Lower bounds from spin-reflection positivity for a 15-site piece of the square lattice in the attractive Hubbard model

The sites, with one orbital each, lie on a square grid:

 1   2   3   4   5
 6   7   8   9  10
    11      12
    13  14  15

The 19 nearest-neighbour bonds are 1–2–3–4–5, 6–7–8–9–10, 13–14–15, 1–6, 2–7, 3–8, 4–9, 5–10, 7–11, 9–12, 11–13 and 12–15. The Hamiltonian is H = −t Σ hᵢⱼ + U Σ nᵢ↑nᵢ↓, where hᵢⱼ = Σσ (c†ᵢσ cⱼσ + h.c.) hops along a bond. Here t = 1 and U = −6, so energies are in units of t.

E(N) is the lowest energy of this finite lattice model with N electrons. We certify E(6) and its even neighbours.

Bounds are rounded outwards (lower ones down, upper ones up), unless marked ≈. Differences and percentages come from the printed numbers.

Every multiplet of 6 electrons has a state with three of each spin. Its amplitudes form a 455×455 matrix W, indexed by the up and down occupations a and b. H acts as L(W) = TW + WT + D∘W, where T is the one-body operator for three spinless fermions, ∘ multiplies entries and D(a, b) = −6a·b. So D is minus a Gram matrix.

Replacing a Hermitian W by |W| can't raise that term and changes no other, so some lowest state has W₀ ⪰ 0 (Lieb). If W ≻ 0 and L(W) ⪰ eW, then E(6) tr(W₀W) = tr(W₀L(W)) ≥ e tr(W₀W). This matrix form of Barta's bound needs only 455×455 factorizations for 207,025 amplitudes. The one-electron levels are ±2.848, ±2.175, ±1.758, ±1.126, ±1, ±0.893 and 0 (three times). W = 1 has L(W) = 2T − 18, so the lowest three give e ≈ 2×(−6.781) − 18 = −31.562. The best determinant found gives −21.52634 and a converged Lanczos vector −22.69295. Errors below are measured from the latter, as shares of the correlation energy between the two, 1.16661.

The matrix exp(−βT) is a number-projected BCS state, and multiplying its entries by exp(−gD), a Gutzwiller factor, keeps it positive. With tr W² = 1 and δ = 10⁻⁷ added to the diagonal, the largest e and the Rayleigh quotient bracket E(6) (a dash is below −100):

β | g = 0 | g = 0.05 | g = 0.1 | g = 0.2 | g = 0.3
0.15 | [−26.8, −20.9] | [−27.8, −20.3] | [−28.6, −19.8] | [−29.8, −19.0] | [−30.6, −18.6]
0.3 | [−26.9, −22.00] | [−25.2, −21.69] | [−26.3, −21.1] | [−28.2, −20.0] | [−29.6, −19.1]
0.4 | [−43, −22.02] | [−24.0, −22.10] | [−25.2, −21.71] | [−27.3, −20.5] | [−29.0, −19.5]
0.7 | [–, −20.9] | [−38, −22.06] | [−24.0, −22.38] | [−25.4, −21.5] | [−27.5, −20.2]
1.5 | [–, −18.7] | [−57, −20.5] | [−34, −21.82] | [−25.9, −22.20] | [−26.1, −21.0]
3 | [–, −17.8] | [−68, −19.5] | [−42, −20.9] | [−31.6, −21.99] | [−29.5, −21.2]

The best lower bound here, at β = 0.7 and g = 0.1, errs by 112%, and the best upper bound, at the same point, by 27%. Lanczos vectors grown from W = 1 needn't be positive, so δ is tuned for their lower bounds.

steps | least eigenvalue of W | δ | E(6) ≥ | error | E(6) ≤ | error
4 | −0.009 | 0.03 | −24.66 | 169% | −22.122 | 49%
8 | −0.007 | 0.03 | −24.99 | 197% | −22.554 | 12%
12 | −0.003 | 0.01 | −25.95 | 279% | −22.655 | 3.3%
16 | −5×10⁻⁴ | 0.003 | −24.43 | 149% | −22.676 | 1.5%
24 | 10⁻⁴ | 0.001 | −23.75 | 91% | −22.6916 | 0.12%
32 | 10⁻⁴ | 3×10⁻⁴ | −22.92 | 19% | −22.69291 | 0.0034%

After 114 Lanczos steps, W's eigenvalues begin 0.557, 0.316, 0.242, 0.238 and 0.220. With δ = 10⁻⁹ it proves −22.69297 ≤ E(6) ≤ −22.69295, in 2.3 s. Other sectors go the same way.

N | size of W | free electrons | E(N) ≥ | E(N) ≤ | E(N) − E(N − 2)
2 | 15 | −5.696 | −7.9850 | −7.9849 | –
4 | 105 | −10.046 | −15.5867 | −15.5866 | [−7.6018, −7.6016]
6 | 455 | −13.562 | −22.6930 | −22.6929 | [−7.1064, −7.1062]
8 | 1365 | −15.814 | −29.5957 | −29.5956 | [−6.9028, −6.9026]

So at N = 6 the next pair costs 0.2034 to 0.2038 more than the last, against 1.264 for free electrons.